One electron on the bare nuclei of C₆H₇NO (SMILES CC(=O)c1ccc[nH]1)

The 15 nuclei of C₆H₇NO are fixed by this idealized Z-matrix, in bohr and degrees:
C1
C2 C1 2.85
O3 C2 2.35 C1 121
C4 C2 2.75 C1 117 O3 180
C5 C4 2.6 C2 131 C1 0
C6 C5 2.7 C4 108 C2 180
C7 C6 2.6 C5 107 C4 0
N8 C7 2.6 C6 108 C5 0
H9 C1 2.05 C2 110 O3 −120
H10 C1 2.05 C2 110 O3 120
H11 C1 2.05 C2 109 O3 0
H12 C5 2.05 C4 126 C2 0
H13 C6 2.05 C5 127 C4 180
H14 C7 2.05 C6 131 C5 180
H15 N8 1.9 C4 124 C2 0
One nonrelativistic electron in ℝ³ has H = −½Δ − Σ Zᵢ/rᵢ in atomic units. We enclose the deepest levels of this ion, C₆H₇NO⁵⁷⁺.

Bounds are rounded outwards (lower ones down, upper ones up). Percentages come from the printed numbers.

Near a nucleus Z, the other 14 attract by Φ + U₁ + U₂ + …, where the multipole Uₗ has the angular mean square (Mₗrˡ)²/(2l+1), so M₁ is the field. Its 1s level should be near e = −Z²/2 − Φ. Distances are shown rounded, but all sums use them unrounded.
C1: Φ = 6/2.85 + 8/4.53 + 6/4.78 + 6/5.78 + 6/8.40 + 6/9.01 + 7/7.21 + 3×1/2.05 + 1/5.48 + 1/10.0 + 1/11.0 + 1/7.98 ≈ 10.478, so e ≈ −28.478. The fields, 0.74 from C2, 0.39 from O3, 0.26 from C4, 0.24 from H9 and 10 more, combine to M₁ = 1.48; M₂ = 0.265 and M₃ = 0.204.
C2: Φ = 6/2.85 + 8/2.35 + 6/2.75 + 6/4.87 + 6/7.000 + 6/6.88 + 7/4.69 + 2×1/4.04 + 1/4.02 + 1/5.62 + 1/8.93 + 1/8.67 + 1/5.18 ≈ 13.490, so e ≈ −31.490. The fields, 1.4 from O3, 0.79 from C4, 0.74 from C1, 0.32 from N8 and 10 more, combine to M₁ = 0.668; M₂ = 0.730 and M₃ = 0.382.
O3: Φ = 6/4.53 + 6/2.35 + 6/4.46 + 6/6.94 + 6/8.68 + 6/7.92 + 7/5.38 + 2×1/5.86 + 1/4.73 + 1/7.93 + 1/10.7 + 1/9.39 + 1/4.99 ≈ 9.915, so e ≈ −41.915. The fields, 1.1 from C2, 0.30 from C4, 0.29 from C1, 0.24 from N8 and 10 more, combine to M₁ = 2.08; M₂ = 0.563 and M₃ = 0.202.
C4: Φ = 6/4.78 + 6/2.75 + 8/4.46 + 6/2.6 + 6/4.29 + 6/4.26 + 7/2.61 + 2×1/5.29 + 1/6.48 + 1/4.15 + 1/6.27 + 1/6.19 + 1/3.997 ≈ 14.369, so e ≈ −32.369. The fields, 1.0 from N8, 0.89 from C5, 0.79 from C2, 0.40 from O3 and 10 more, combine to M₁ = 0.454; M₂ = 0.720 and M₃ = 0.283.
C5: Φ = 6/5.78 + 6/4.87 + 8/6.94 + 6/2.6 + 6/2.7 + 6/4.26 + 7/4.19 + 2×1/5.71 + 1/7.79 + 1/2.05 + 1/4.26 + 1/6.28 + 1/6.02 ≈ 12.557, so e ≈ −30.557. The fields, 0.89 from C4, 0.82 from C6, 0.40 from N8, 0.33 from C7 and 10 more, combine to M₁ = 1.67; M₂ = 0.540 and M₃ = 0.227.
C6: Φ = 6/8.40 + 6/7.000 + 8/8.68 + 6/4.29 + 6/2.7 + 6/2.6 + 7/4.21 + 2×1/8.32 + 1/10.4 + 2×1/4.24 + 1/2.05 + 1/6.04 ≈ 11.548, so e ≈ −29.548. The fields, 0.89 from C7, 0.82 from C5, 0.40 from N8, 0.33 from C4 and 10 more, combine to M₁ = 1.83; M₂ = 0.507 and M₃ = 0.226.
C7: Φ = 6/9.01 + 6/6.88 + 8/7.92 + 2×6/4.26 + 6/2.6 + 7/2.6 + 2×1/9.26 + 1/10.7 + 1/6.24 + 1/4.15 + 1/2.05 + 1/4.03 ≈ 11.810, so e ≈ −29.810. The fields, 1.0 from N8, 0.89 from C6, 0.33 from C5, 0.33 from C4 and 10 more, combine to M₁ = 1.91; M₂ = 0.549 and M₃ = 0.262.
N8: Φ = 6/7.21 + 6/4.69 + 8/5.38 + 6/2.61 + 6/4.19 + 6/4.21 + 6/2.6 + 2×1/7.78 + 1/8.69 + 1/6.18 + 1/6.19 + 1/4.06 + 1/1.9 ≈ 12.531, so e ≈ −37.031. The fields, 0.89 from C7, 0.88 from C4, 0.34 from C5, 0.34 from C6 and 10 more, combine to M₁ = 1.55; M₂ = 0.575 and M₃ = 0.251.

Cutting space into disjoint balls and their exterior, with Neumann conditions, lowers every level. For a nucleus alone in a ball of radius d, the slopes of hydrogen's regular s and p solutions at Zd give floors, in units of Z²: O (d = 1) has its first two levels above −0.501×64 and −0.159×64; N (d = 0.8) has its first two levels above −0.503×49 and −0.181×49; C (d = 0.9) has its first two levels above −0.504×36 and −0.183×36; H (d = 0.6) has no level under −2.557. In C4's ball the others attract by at most Σ Z/(distance − 0.9) ≈ 6/3.88 + 6/1.85 + 8/3.56 + 6/1.7 + 6/3.39 + 6/3.36 + 7/1.71 + 2×1/4.39 + 1/5.58 + 1/3.25 + 1/5.37 + 1/5.29 + 1/3.10, which rounds up to 19.9. The exterior's potential is harmonic, so it is lowest on some ball's surface. For each ball, here are that attraction, the floors under its first two levels, and the floor under the potential on its surface.
ball | others | first | second | surface
C1 | 13.9 | −32.1 | −20.5 | −20.6
C2 | 18.9 | −37.1 | −25.5 | −25.6
O3 | 13.5 | −45.6 | −23.7 | −21.5
C4 | 19.9 | −38.1 | −26.5 | −26.6
C5 | 17.0 | −35.2 | −23.6 | −23.7
C6 | 15.7 | −33.9 | −22.3 | −22.4
C7 | 16.2 | −34.4 | −22.8 | −22.9
N8 | 16.5 | −41.2 | −25.4 | −25.3
H15 (the worst H) | 16.0 | −18.6 | – | −17.7
So at most 8 levels lie under ρ = −26.6, set by C4's surface, and the ground energy is at least −45.6, against −1682 for the united atom.

With that count, Temple's lower bound lies about σ²/(−26.6 − e) under the energy of a trial function with variance σ². A plain 1s has σ² ≈ M₁²/Z² + 9M₂²/2Z⁴ + 45M₃²/Z⁶. The factor 1 + Σ Uₗ(1/(lZ²) + r/((l+1)Z)), over l ≤ L, cancels those multipoles and gains about 9M₁²/4Z⁴ + 15M₂²/2Z⁶ + 525M₃²/8Z⁸.
C1: σ² ≈ 1.48²/36 + 0.265²/288 + 0.204²/1037 ≈ 0.061, and with every remainder bounded it is at most 0.062, costing 0.062/1.88 = 0.033. Polarizing gains 0.0038 + 1.1×10⁻⁵ + 1.6×10⁻⁶, and leaves σ² ≤ 0.00067, 0.00020, 0.00015 for L = 1, 2, 3.
C2: σ² ≈ 0.668²/36 + 0.730²/288 + 0.382²/1037 ≈ 0.014, and with every remainder bounded it is at most 0.015, costing 0.015/4.89 = 0.0031. Polarizing gains 0.00077 + 8.6×10⁻⁵ + 5.7×10⁻⁶, and leaves σ² ≤ 0.0022, 0.00020, 2.8×10⁻⁵ for L = 1, 2, 3.
O3: σ² ≈ 2.08²/64 + 0.563²/910 + 0.202²/5825 ≈ 0.068, and with every remainder bounded it is at most 0.069, costing 0.069/15.3 = 0.0045. Polarizing gains 0.0024 + 9.1×10⁻⁶ + 1.6×10⁻⁷, and leaves σ² ≤ 0.00056, 5.6×10⁻⁵, 4.5×10⁻⁵ for L = 1, 2, 3.
C4: σ² ≈ 0.454²/36 + 0.720²/288 + 0.283²/1037 ≈ 0.0076, and with every remainder bounded it is at most 0.0078, costing 0.0078/5.77 = 0.0014. Polarizing gains 0.00036 + 8.3×10⁻⁵ + 3.1×10⁻⁶, and leaves σ² ≤ 0.0020, 0.00010, 1.3×10⁻⁵ for L = 1, 2, 3.
C5: σ² ≈ 1.67²/36 + 0.540²/288 + 0.227²/1037 ≈ 0.079, and with every remainder bounded it is at most 0.080, costing 0.080/3.96 = 0.020. Polarizing gains 0.0048 + 4.7×10⁻⁵ + 2.0×10⁻⁶, and leaves σ² ≤ 0.0016, 0.00028, 0.00022 for L = 1, 2, 3.
C6: σ² ≈ 1.83²/36 + 0.507²/288 + 0.226²/1037 ≈ 0.094, and with every remainder bounded it is at most 0.095, costing 0.095/2.95 = 0.032. Polarizing gains 0.0058 + 4.1×10⁻⁵ + 2.0×10⁻⁶, and leaves σ² ≤ 0.0017, 0.00035, 0.00029 for L = 1, 2, 3.
C7: σ² ≈ 1.91²/36 + 0.549²/288 + 0.262²/1037 ≈ 0.10, and with every remainder bounded it is at most 0.11, costing 0.11/3.21 = 0.034. Polarizing gains 0.0063 + 4.8×10⁻⁵ + 2.7×10⁻⁶, and leaves σ² ≤ 0.0019, 0.00043, 0.00035 for L = 1, 2, 3.
N8: σ² ≈ 1.55²/49 + 0.575²/534 + 0.251²/2614 ≈ 0.050, and with every remainder bounded it is at most 0.050, costing 0.050/10.4 = 0.0048. Polarizing gains 0.0023 + 2.1×10⁻⁵ + 7.2×10⁻⁷, and leaves σ² ≤ 0.00079, 7.3×10⁻⁵, 4.4×10⁻⁵ for L = 1, 2, 3.

Lehmann's method treats the 8 functions together: if (H−λ)(H−ρ) is negative on the span of m of them, m levels lie between λ and ρ. Terms between sites are bounded by Cauchy–Schwarz. This and Ritz's upper bounds take 1.3 s of interval arithmetic. The table has each level's enclosure without polarization, its widths before rounding as L grows, and the best enclosure.
level | near | L=0 | widths at L=1, 2, 3 | best | width/Φ
1 | O3 | [−41.9196, −41.9150] | 4×10⁻⁵, 3×10⁻⁶, 3×10⁻⁶ | [−41.917456, −41.917453] | 3×10⁻⁵%
2 | N8 | [−37.0362, −37.0313] | 7×10⁻⁵, 7×10⁻⁶, 4×10⁻⁶ | [−37.033679, −37.033675] | 3×10⁻⁵%
3 | C4 | [−32.3706, −32.3692] | 0.0003, 2×10⁻⁵, 3×10⁻⁶ | [−32.369655, −32.369652] | 2×10⁻⁵%
4 | C2 | [−31.4927, −31.4896] | 0.0004, 4×10⁻⁵, 7×10⁻⁶ | [−31.490508, −31.490500] | 6×10⁻⁵%
5 | C5 | [−30.578, −30.557] | 0.0004, 7×10⁻⁵, 5×10⁻⁵ | [−30.56221, −30.56215] | 0.0005%
6 | C7 | [−29.843, −29.810] | 0.0006, 0.0001, 0.0001 | [−29.8167, −29.8165] | 0.002%
7 | C6 | [−29.580, −29.547] | 0.0005, 0.0001, 9×10⁻⁵ | [−29.55383, −29.55373] | 0.0009%
8 | C1 | [−28.512, −28.478] | 0.0003, 0.0001, 7×10⁻⁵ | [−28.48233, −28.48225] | 0.0008%

The C levels spread over at least 3.88, from C4 up to C1. To more digits C7's e is in [−29.8101385, −29.8101384], so level 6 lies between 0.00636 and 0.00657 below it. The balls' −45.6 was 8.8% too low.